Entropy of a five-state model with exclusions on the square lattice

Each site of the infinite square lattice is in one of the states a, b, c, d, e. Nearest neighbours must form one of the pairs aa, ab, ac, bd, be, cd, de, in either order. All allowed configurations have weight 1. Bound κ = lim Z^(1/N), where Z sums these weights on a rectangle of N sites with free boundaries. The entropy per site is ln κ.

Bounds are rounded outwards (lower ones down, upper ones up), and the gaps between them come from the printed numbers.

Let λₙ and μₙ be the growth factors of Z per row on an open strip and on a cylinder, with rows of n sites. Building Z column by column instead uses a matrix S that is symmetric, because the weights are mirror symmetric. Rayleigh's principle for S, with half of a strip as trial vector, gives κ^(n−m) ≥ λₙ/λₘ for odd m < n, and tr Sⁿ gives κⁿ ≤ μₙ for even n (Calkin–Wilf).

Each growth factor is the top eigenvalue of a transfer matrix T. Rows equivalent under spatial symmetry form one class, as do those joined by a slash, which continue alike. Entry (i, j) sums the weights of all rows of class j that can follow one of class i. Rows that are forbidden, or that nothing can follow, are left out.

Strip of 1, on a, b, c, d, e: T = [1 1 1 0 0; 1 0 0 1 1; 1 0 0 1 0; 0 1 1 0 1; 0 1 0 1 0] maps (51, 49, 36, 45, 35) to (136, 131, 96, 120, 94), so 136/51 ≤ λ₁ ≤ 94/35. Numerically, λ₁ ≈ 2.6708.
Strip of 2, on aa, ab, ac, bd, be, cd, de: T = [1 2 2 0 0 0 0; 1 1 1 1 1 1 0; 1 1 1 1 0 1 0; 0 1 1 1 1 1 1; 0 1 0 1 1 0 1; 0 1 1 1 0 1 1; 0 0 0 1 1 1 1] maps (30, 33, 29, 31, 20, 27, 19) to (154, 170, 150, 159, 103, 139, 97), so 97/19 ≤ λ₂ ≤ 150/29. Numerically, λ₂ ≈ 5.1450. Closing it changes nothing, so μ₂ = λ₂.
Cylinder of 3, on aaa, aab/aac, bde: T = [1 6 0; 1 4 0; 0 0 2] has the characteristic factor x² − 5x − 2, so μ₃ = (5 + √33)/2 ≈ 5.3723.

Each eigenvalue lies between a Rayleigh quotient and the largest ratio (Tv)ᵢ/vᵢ of a positive vector (Collatz–Wielandt), and what follows uses those enclosures unrounded, or the exact values. The table takes the best m, and gives the least gap so far in ln κ over the entropy, Δ ≈ 0.743 per site. The time at n = 5 includes finding μ₅.
n | m | κ ≥ | κ ≤ | gap/Δ | time
2 | 1 | 1.9263 | 2.2683 | 22% | <0.01 s
3 | 1 | 1.9780 | – | 18% | <0.01 s
4 | 3 | 2.0709 | 2.1135 | 2.7% | 0.01 s
5 | 3 | 2.0792 | – | 2.2% | 0.05 s
6 | 5 | 2.0950 | 2.1034 | 0.54% | 0.6 s
7 | 5 | 2.0967 | – | 0.43% | 0.6 s
8 | 7 | 2.1002 | 2.1022 | 0.13% | 13 s

Parity matters here: μ₃^(1/3) = 1.751 is below κ.

Altogether 0.74203 ≤ ln κ ≤ 0.74299. With activities exp(∓0.1) for state a, μ₈ gives κ ≤ 2.0528 and κ ≤ 2.1627. By convexity, with κ ≥ 2.1002, its share ρ of the sites obeys 0.228 ≤ ρ ≤ 0.294.